Temple's inequality for a linear-plus-quadratic potential in five dimensions

(a) A particle in five dimensions has H = −∇² + V with V = r² + 4r (ħ²/2m = 1). E₀ is its lowest energy. Enclose E₀ from the mean and variance of H in simple states, with a proved bound on the next level.
(b) As in (a), with V = 2r² + 4r.

Bounds are rounded outwards (lower ones down, upper ones up), ρ is rounded down, and energy variances are rounded up. Gaps and percentages come from the rounded numbers as printed.

(a) The ground state has no node, so work among radial states. Here ∇²ψ = ψ″ + 4ψ′/r, with weight r⁴.

Let E₁ be the next level in this sector. The isotonic potential V₀ = r² − 2/r² has levels eₙ = 4n + 3. Since
  r²(V − V₀ − 6) = 4r³ − 6r² + 2 = (r − 1)²(4r + 2) ≥ 0
min–max gives E₁ ≥ 7 + 6 = 13.

If E₁ ≥ ρ, then (H − E₀)(H − ρ) ≥ 0, so a state of mean energy η < ρ and variance σ² gives Temple's bounds η − σ²/(ρ − η) ≤ E₀ ≤ η. Take ρ = 13.

For ψ = φ = e^(−2r), (H + 4)ψ = (r² + 4r + 8/r)φ. Averaging over the normalized φ², ⟨rⁿ⁺¹⟩/⟨rⁿ⟩ = (n + 5)/4, so ⟨1/r²⟩ = 4/3, ⟨1/r⟩ = 1, ⟨r⟩ = 5/4, ⟨r²⟩ = 15/8, ⟨r³⟩ = 105/32 and ⟨r⁴⟩ = 105/16. Then
  (ψ, (H + 4)ψ) = ⟨r² + 4r + 8/r⟩ = 15/8 + 5 + 8 = 119/8
  ‖(H + 4)ψ‖² = ⟨r⁴ + 8r³ + 16r² + 16r + 64 + 64/r²⟩ = 105/16 + 105/4 + 30 + 20 + 64 + 256/3 = 11143/48
so η = −4 + 119/8 = 87/8 and σ² = 11143/48 − (119/8)² = 2089/192. Thus E₀ ≥ 87/8 − (2089/192)/(13 − 87/8) = 587/102 > 5.75.

For ψ = (1 + 6r)φ with φ = e^(−3r), (H − 11)ψ = (6r³ + 25r² − 116r + 88 − 12/r)φ. Averaging over the normalized φ², ⟨rⁿ⁺¹⟩/⟨rⁿ⟩ = (n + 5)/6, so ⟨1/r²⟩ = 3, ⟨1/r⟩ = 3/2, ⟨r⟩ = 5/6, ⟨r²⟩ = 5/6, ⟨r³⟩ = 35/36, ⟨r⁴⟩ = 35/27, ⟨r⁵⟩ = 35/18 and ⟨r⁶⟩ = 175/54. Then
  ‖ψ‖² = ⟨36r² + 12r + 1⟩ = 30 + 10 + 1 = 41
  (ψ, (H − 11)ψ) = ⟨36r⁴ + 156r³ − 671r² + 412r + 16 − 12/r⟩ = 140/3 + 455/3 − 3355/6 + 1030/3 + 16 − 18 = −39/2
  ‖(H − 11)ψ‖² = ⟨36r⁶ + 300r⁵ − 767r⁴ − 4744r³ + 17712r² − 21016r + 10528 − 2112/r + 144/r²⟩ = 350/3 + 1750/3 − 26845/27 − 41510/9 + 14760 − 52540/3 + 10528 − 3168 + 432 = 3569/27
so η = 11 + (−39/2)/41 = 863/82 and σ² = (3569/27)/41 − (39/82)² < 3. Thus E₀ ≥ 863/82 − 3/(13 − 863/82) > 9.31.

So 9.31 ≤ E₀ ≤ 10.53, a gap of 12% of the zero-point energy. Numerically (uncertified) E₀ ≈ 10.312. On the same scale the lower bounds 5.75 and 9.31 miss it by 44% and 9.7%, and the upper bounds 10.88 and 10.53 by 5.5% and 2.1%. Weinstein's η − σ, which is first order in σ, gives only E₀ ≥ 8.79 for the last state.

(b) The isotonic potential V₀ = 49r²/25 − 26/(25r²) has levels eₙ = (7/5)(4n + 21/5). Since
  r²(V − V₀ − 24/5) = r⁴/25 + 4r³ − 24r²/5 + 26/25 = (r − 4/5)²(r²/25 + 65r/16 + 13/8) + 3r³/2000 + 247r²/5000 ≥ 0
min–max gives E₁ ≥ 287/25 + 24/5 = 407/25.

Take ρ = 65/4.

For ψ = φ = e^(−2r), (H + 4)ψ = (2r² + 4r + 8/r)φ. Averaging over the normalized φ², ⟨rⁿ⁺¹⟩/⟨rⁿ⟩ = (n + 5)/4, so ⟨1/r²⟩ = 4/3, ⟨1/r⟩ = 1, ⟨r⟩ = 5/4, ⟨r²⟩ = 15/8, ⟨r³⟩ = 105/32 and ⟨r⁴⟩ = 105/16. Then
  (ψ, (H + 4)ψ) = ⟨2r² + 4r + 8/r⟩ = 15/4 + 5 + 8 = 67/4
  ‖(H + 4)ψ‖² = ⟨4r⁴ + 16r³ + 16r² + 32r + 64 + 64/r²⟩ = 105/4 + 105/2 + 30 + 40 + 64 + 256/3 = 3577/12
so η = −4 + 67/4 = 51/4 and σ² = 3577/12 − (67/4)² = 841/48. Thus E₀ ≥ 51/4 − (841/48)/(65/4 − 51/4) = 1301/168 > 7.74.

For ψ = (1 + 9r)φ with φ = e^(−3r), (H − 12)ψ = (18r³ + 38r² − 185r + 141 − 24/r)φ. Averaging over the normalized φ², ⟨rⁿ⁺¹⟩/⟨rⁿ⟩ = (n + 5)/6, so ⟨1/r²⟩ = 3, ⟨1/r⟩ = 3/2, ⟨r⟩ = 5/6, ⟨r²⟩ = 5/6, ⟨r³⟩ = 35/36, ⟨r⁴⟩ = 35/27, ⟨r⁵⟩ = 35/18 and ⟨r⁶⟩ = 175/54. Then
  ‖ψ‖² = ⟨81r² + 18r + 1⟩ = 135/2 + 15 + 1 = 167/2
  (ψ, (H − 12)ψ) = ⟨162r⁴ + 360r³ − 1627r² + 1084r − 75 − 24/r⟩ = 210 + 350 − 8135/6 + 2710/3 − 75 − 36 = −7/2
  ‖(H − 12)ψ‖² = ⟨324r⁶ + 1368r⁵ − 5216r⁴ − 8984r³ + 44077r² − 53994r + 28761 − 6768/r + 576/r²⟩ = 1050 + 2660 − 182560/27 − 78610/9 + 220385/6 − 44995 + 28761 − 10152 + 1728 = 15493/54
so η = 12 + (−7/2)/(167/2) = 1997/167 and σ² = (15493/54)/(167/2) − (7/167)² < 3.44. Thus E₀ ≥ 1997/167 − 3.44/(65/4 − 1997/167) > 11.15.

So 11.15 ≤ E₀ ≤ 11.96, a gap of 6.9% of the zero-point energy. Numerically (uncertified) E₀ ≈ 11.742. On the same scale the lower bounds 7.74 and 11.15 miss it by 34% and 5.0%, and the upper bounds 12.75 and 11.96 by 8.6% and 1.9%. Weinstein's η − σ, which is first order in σ, gives only E₀ ≥ 10.10 for the last state.